Casimir bounds for Mn₁₂ as a square prism with all its sides capped

All 12 sites are Mn²⁺ (s = 5/2). H = Σ J Sᵢ·Sⱼ over 28 bonds (model values, cm⁻¹):
J = 6 on 1–9, 1–12, 2–9, 2–10, 3–10, 3–11, 4–11, 4–12, 5–9, 5–12, 6–9, 6–10, 7–10, 7–11, 8–11, 8–12
J = 4 on 1–2, 1–4, 1–5, 2–3, 2–6, 3–4, 3–7, 4–8, 5–6, 5–8, 6–7, 7–8
Bound E₀, the lowest of its 2.2×10⁹ energies, by splitting H into solvable pieces.

Bounds are rounded outwards (lower ones down, upper ones up). Gaps, the slack and its shares come from the printed numbers.

If H is a sum of pieces, E₀ is at least the sum of their lowest eigenvalues. S(A) sums the spins on the sites A, so S(A)² = Σ s(s+1) + 2Σ Sᵢ·Sⱼ. Two such spins of sizes a and b, coupled to c (written a ⊗ b → c), have S(A)·S(B) = [c(c+1) − a(a+1) − b(b+1)]/2. Images are under the 16 symmetries generated by (2 4)(6 8)(9 12)(10 11), (1 2)(3 4)(5 6)(7 8)(10 12) and (1 5)(2 6)(3 7)(4 8).

Minimizing each bond, E₀ ≥ −12×4×(5/2)×(5/2 + 1) − 16×6×(5/2)×(5/2 + 1) = −1260. That would need S₁·S(2,4,5,9,12) = −5×8.75 = −43.75, below its minimum −33.75.

A star is a site with some of its neighbours. A linear program shares the couplings among stars:
  2 S₁·S(2,4,5,9,12) ≥ −2×(5/2)×(25/2 + 1) = −67.5 [8 images]
  4 S₉·S(1,2,5,6) ≥ −4×(5/2)×(10 + 1) = −110; likewise S₁₀·S(2,3,6,7), S₁₁·S(3,4,7,8) and S₁₂·S(1,4,5,8)
Pairs in several pieces get their full J: 2×2 = 4 on 1–2, 1–5; 4 + 2 = 6 on 1–9 (and pairs equivalent by symmetry). So E₀ ≥ −8×67.5 − 4×110 = −980. No weights do better: ⟨Sᵢ·Sⱼ⟩ = −6.25 on 1–2; −7.5 on 1–5; −6.875 on 1–9 (and images) obeys all such inequalities at this energy. But it makes S(1,5,9)² = 26.25 + 2×(−7.5 − 2×6.875) = −16.25, below its minimum 0.75.

Adding triangles:
  2 S(1,2,9)² ≥ 2×(1/2)×(3/2) = 1.5 [8 images]
  S(1,5,9)² ≥ (1/2)×(3/2) = 0.75 [8 images]
Pairs in several pieces get their full J: 2×2 = 4 on 1–5; 4 + 2 = 6 on 1–9 (and pairs equivalent by symmetry). Subtract the squares' s(s+1) terms, 72×8.75 = 630. So E₀ ≥ 8×1.5 + 8×0.75 − 630 = −612. Bicliques such as S(1,6)·S(2,5,9) gain nothing.

S(A)², S(B)² and S(A)·S(B) commute, so mixed pieces are solvable too, bonded or not:
  (3/20) S₁·S(2,4,5,9,12) + (1/40) S(2,4,5,9,12)² is least at 5/2 ⊗ 15/2 → 5: (3/20)×(−85/4) + (1/40)×(255/4) = −51/32 [8 images]
  −(1/4) S₁·S(3,5,6,8,10) + (1/20) S(3,5,6,8,10)² is least at 5/2 ⊗ 11/2 → 8: −(1/4)×(55/4) + (1/20)×(143/4) = −33/20 [16 images]
  −(1/10) S(1,2,3)·S(5,6,8) + (1/20) S(1,2,3)² + (1/20) S(5,6,8)² is least at 1/2 ⊗ 1/2 → 1: −(1/10)×(1/4) + (1/20)×(3/4) + (1/20)×(3/4) = 1/20 [8 images]
  (111/20) S₉·S(1,2,5,6) + (27/20) S(1,2,5,6)² is least at 5/2 ⊗ 5 → 5/2: (111/20)×(−15) + (27/20)×30 = −171/4 [4 images]
  −(3/20) S₁·S(5,6,8) + (1/20) S(5,6,8)² is least at 5/2 ⊗ 7/2 → 6: −(3/20)×(35/4) + (1/20)×(63/4) = −21/40 [8 images]
  −(1/10) S₁·S₃ ≥ −(1/10)×(5/2)×(5/2) = −5/8; likewise S₂·S₄, S₅·S₇ and S₆·S₈
  −(7/5) S₁·S₆ ≥ −(7/5)×(5/2)×(5/2) = −35/4; likewise S₁·S₈, S₂·S₅, S₂·S₇, S₃·S₆, S₃·S₈, S₄·S₅ and S₄·S₇
  −(1/10) S₉·S₁₀ ≥ −(1/10)×(5/2)×(5/2) = −5/8; likewise S₉·S₁₂, S₁₀·S₁₁ and S₁₁·S₁₂
Pairs in several pieces get their full J: 27/10 + 2×3/20 + 10×1/10 = 4 on 1–2; 10×1/10 + 2×1/20 − 1/10 − 4×1/4 = 0 on 1–3; 2×27/10 + 2×3/20 − 4×1/10 − 2×3/20 − 4×1/4 = 4 on 1–5; 27/10 + 4×1/10 + 2×1/20 − 5×1/10 − 2×3/20 − 4×1/4 − 7/5 = 0 on 1–6; 4×1/10 − 4×1/10 = 0 on 1–7; 111/20 + 3/20 + 2×1/10 + 2×1/20 = 6 on 1–9; 2×1/10 + 1/20 − 1/4 = 0 on 1–10; 2×1/20 − 1/10 = 0 on 9–10 (and pairs equivalent by symmetry). Subtract the squares' s(s+1) terms, (151/5)×(35/4) = 1057/4. So E₀ ≥ −8×51/32 − 16×33/20 + 8×1/20 − 4×171/4 − 8×21/40 − 4×5/8 − 8×35/4 − 4×5/8 − 1057/4 = −2766/5.

Any state's mean energy bounds E₀ from above. A collinear state with 2, 4, 5, 7 down frustrates 1–9, 1–12, 3–10, 3–11, 6–9, 6–10, 8–11, 8–12 and gives −8×37.5 − 12×25 + 8×37.5 = −300. In a coupled state Sᵢ acts as gᵢS(A) (projection theorem), with g = 1 at first. Joining A to B adds the energy K times the product S(A)·S(B), where K = Σ J gᵢgⱼ over the bonds between them:
  Align S(1,3,6,8) to 10: g = 1/4.
  Align S(2,4,5,7) to 10: g = 1/4.
  Align S(9,10,11,12) to 10: g = 1/4.
  S(1,3,6,8) with S(2,4,5,7), 10 ⊗ 10 → 10: product (110 − 110 − 110)/2 = −55, K = 12×4×(1/4)×(1/4) = 3, energy −165; g scales by 1/2 and 1/2.
  S(1…8) with S(9,10,11,12), 10 ⊗ 10 → 0: product (0 − 110 − 110)/2 = −110, K = 16×6×(1/8)×(1/4) = 3, energy −330.
So E₀ ≤ −165 − 330 = −495, with S = 0.

method | certified E₀ | relative gap to −517.06
28 bonds | ≥ −1260.00 | 144%
+ 252 stars | ≥ −980.00 | 90%
+ 16 triangles | ≥ −612.00 | 18%
+ 34 bicliques | ≥ −612.00 | 18%
60 pieces as above | ≥ −553.20 | 7.0%
best mixed pieces found on pairs, ≤ 6 connected sites, stars or bicliques (<0.1 s) | ≥ −550.02 | 6.4%
SDP, ⟨O†O⟩ ≥ 0 for O linear in the spins (9 moments, <0.1 s) | ≥ −630.01 | 22%
SDP, O quadratic (189 moments, 0.2 s) | ≥ −524.44 | 1.4%
collinear | ≤ −300.00 | 42%
coupled | ≤ −495.00 | 4.3%
matrix-product state (80 multiplets kept, S = 0, 3 s) | ≤ −517.06 | 0

Uncertified ⟨Sᵢ·Sⱼ⟩, averaged over images, in the matrix-product state (coupled state in brackets): −3.53 (−3.44) on 1–2, −3.38 (−3.44) on 1–5, −3.65 (−3.44) on 1–9. The last split's slack, −517.06 + 553.2 = 36.14, divides among its pieces by how far their means in that state (from unrounded correlations) exceed their minima:
piece | mean | minimum | share with images
5.55 S₉·S(1,2,5,6) + 1.35 S(1,2,5,6)² | −39.17 | −42.75 | 40%
−0.25 S₁·S(3,5,6,8,10) + 0.05 S(3,5,6,8,10)² | −1.21 | −1.65 | 19%
−0.1 S(1,2,3)·S(5,6,8) + 0.05 S(1,2,3)² + 0.05 S(5,6,8)² | 0.71 | 0.05 | 15%
−1.4 S₁·S₆ | −8.26 | −8.75 | 11%
−0.15 S₁·S(5,6,8) + 0.05 S(5,6,8)² | −0.09 | −0.525 | 10%
0.15 S₁·S(2,4,5,9,12) + 0.025 S(2,4,5,9,12)² | −1.40 | −51/32 | 4%
−0.1 S₁·S₃ | −0.56 | −0.625 | 1%
−0.1 S₉·S₁₀ | −0.56 | −0.625 | 1%
Rounding makes the shares total 101%.